Diffusion coefficient of a lattice gas whose particles have two internal states

Each site of an infinite chain is empty (0) or holds one particle, in state X or Y. Strings of adjacent sites change at these rates, which add where two rules make the same change:
X0 ⇌ 0X: 1 both ways
X0 ⇌ Y0: 1/4 forward, 1/12 back
0X ⇌ 0Y: 1/4 forward, 1/12 back
In equilibrium the sites are independent, and 0, X, Y have probabilities 1/5, 1/5, 3/5. Particles are conserved, so there is no gap: if nothing else is conserved, hydrodynamics predicts that a wave of small wave number k relaxes at the rate Dk². Bound the Green–Kubo coefficient D.

Bounds are rounded outwards (lower ones down, upper ones up). Percentages come from the printed bounds, and the one after “at least” is rounded down.

The density is 4/5, and the particle number's variance per site is χ = 4/25. By the Varadhan–Spohn formula, Dχ is the infimum of ΣPc(d + δG)². The sum is over the forward moves, of probability P, rate c and particle displacement d, and δG is the change in any weighted count G of local patterns. G = 0 gives Dχ ≤ (1/25) = 1/25, so D ≤ 1/4.

Upper bounds. Let N count a pattern, with * for any site. Scaling one count optimally removes b²/A, where b = ΣPc·d·δG and A = ΣPc·δG². For G = N(XY) − N(YX), the flux Pc splits by (d, δG), apart from (0, 0), as (0, −1): 1/125, (0, 1): 1/125, (1, 0): 4/625, (1, 1): 12/625, (1, 2): 9/625. The distinct gains from a pattern of up to 3 sites that contains no 0, alone or less its mirror image:
G | b | A | D ≤
N(XY) | 3/125 | 4/125 | 0.1375
N(XXY) | 3/625 | 4/625 | 0.2275
N(XYY) | 9/625 | 12/625 | 0.1825
N(XY) − N(YX) | 6/125 | 58/625 | 0.09483
N(XXY) − N(YXX) | 6/625 | 218/15625 | 0.2088
N(XYY) − N(YYX) | 18/625 | 762/15625 | 0.1438
Together, N(XY) − N(YX), N(X*Y) − N(Y*X) and N(XYY) − N(YYX) have A = [[1450,−300,870], [−300,700,30], [870,30,762]]/15625 and b = (6/125, 0, 18/625). The weights −A⁻¹b = (−0.767, −0.342, 0.299) remove b·A⁻¹b, and give D ≤ 0.07363.

Lower bounds. Take other reversible rates a, of either sign, on the same moves, such that forward minus backward rates in a window equal h(window less its last site) − h(window less its first). Then ΣPa·δG = 0 for every G, and Cauchy–Schwarz gives Dχ ≥ (ΣPad)²/Σ(Pa²/c).
With each rule padded to 2 sites, take a = 4 for X0→0X (c = 1), −3 for X0→Y0 (c = 1/4), 3 for 0X→0Y (c = 1/4). Here c counts only the rules as padded. Then h = [X] + [Y], where brackets test a pattern. So Dχ ≥ (4/25)²/(88/25), and D ≥ 1/22.
With each rule padded to 4 sites, take a = 52 for 0X00→00X0 (c = 1), 36 for 0X0X→00XX (c = 1), 36 for 0X0Y→00XY (c = 1), 36 for XX00→X0X0 (c = 1), 20 for XX0X→X0XX (c = 1), 20 for XX0Y→X0XY (c = 1), 36 for YX00→Y0X0 (c = 1), 20 for YX0X→Y0XX (c = 1), 20 for YX0Y→Y0XY (c = 1), −9 for 0X00→0Y00 (c = 1/4), 3 for 0X0X→0Y0X (c = 1/4), 3 for 0X0Y→0Y0Y (c = 1/4), −27 for XX00→XY00 (c = 1/4), −15 for XX0X→XY0X (c = 1/4), −15 for XX0Y→XY0Y (c = 1/4), −27 for YX00→YY00 (c = 1/4), −15 for YX0X→YY0X (c = 1/4), −15 for YX0Y→YY0Y (c = 1/4), 9 for 00X0→00Y0 (c = 1/4), 27 for 00XX→00YX (c = 1/4), 27 for 00XY→00YY (c = 1/4), −3 for X0X0→X0Y0 (c = 1/4), 15 for X0XX→X0YX (c = 1/4), 15 for X0XY→X0YY (c = 1/4), −3 for Y0X0→Y0Y0 (c = 1/4), 15 for Y0XX→Y0YX (c = 1/4), 15 for Y0XY→Y0YY (c = 1/4). Here c counts only the rules as padded. Then h = 43[*X*] − 34[*XX] − 34[*XY] + 3[*Y*] + 6[*YX] + 6[*YY] + 4[X*X] + 4[X*Y] − 34[XX*] + 30[XXX] + 30[XXY] + 6[XY*] − 10[XYX] − 10[XYY] + 4[Y*X] + 4[Y*Y] − 34[YX*] + 30[YXX] + 30[YXY] + 6[YY*] − 10[YYX] − 10[YYY]. So Dχ ≥ (132/125)²/(72536/625), and D ≥ 0.06005.

Optimizing over all patterns, or all such rates, within a window:
sites | independent choices of a | D ≥ | D ≤ | seconds
2 | 1 | 0.04545 | 0.09483 | <0.01
3 | 1 | 0.04545 | 0.07356 | 0.01
4 | 4 | 0.06006 | 0.06847 | 0.04
5 | 8 | 0.06026 | 0.06703 | 0.4
6 | 29 | 0.06342 | – | 0.5

So 0.06342 ≤ D ≤ 0.06703, a width of 5.4% of the upper bound. The uncorrelated estimate G = 0 is too high by at least 272%. With the same rates at other densities (a on 5 sites, G on 4):
density | bound from G = 0 | D ≥ | D ≤
4/13 | 0.2500 | 0.1318 | 0.1510
4/7 | 0.2500 | 0.08482 | 0.09876
12/13 | 0.2500 | 0.05059 | 0.05604
36/37 | 0.2500 | 0.04719 | 0.05154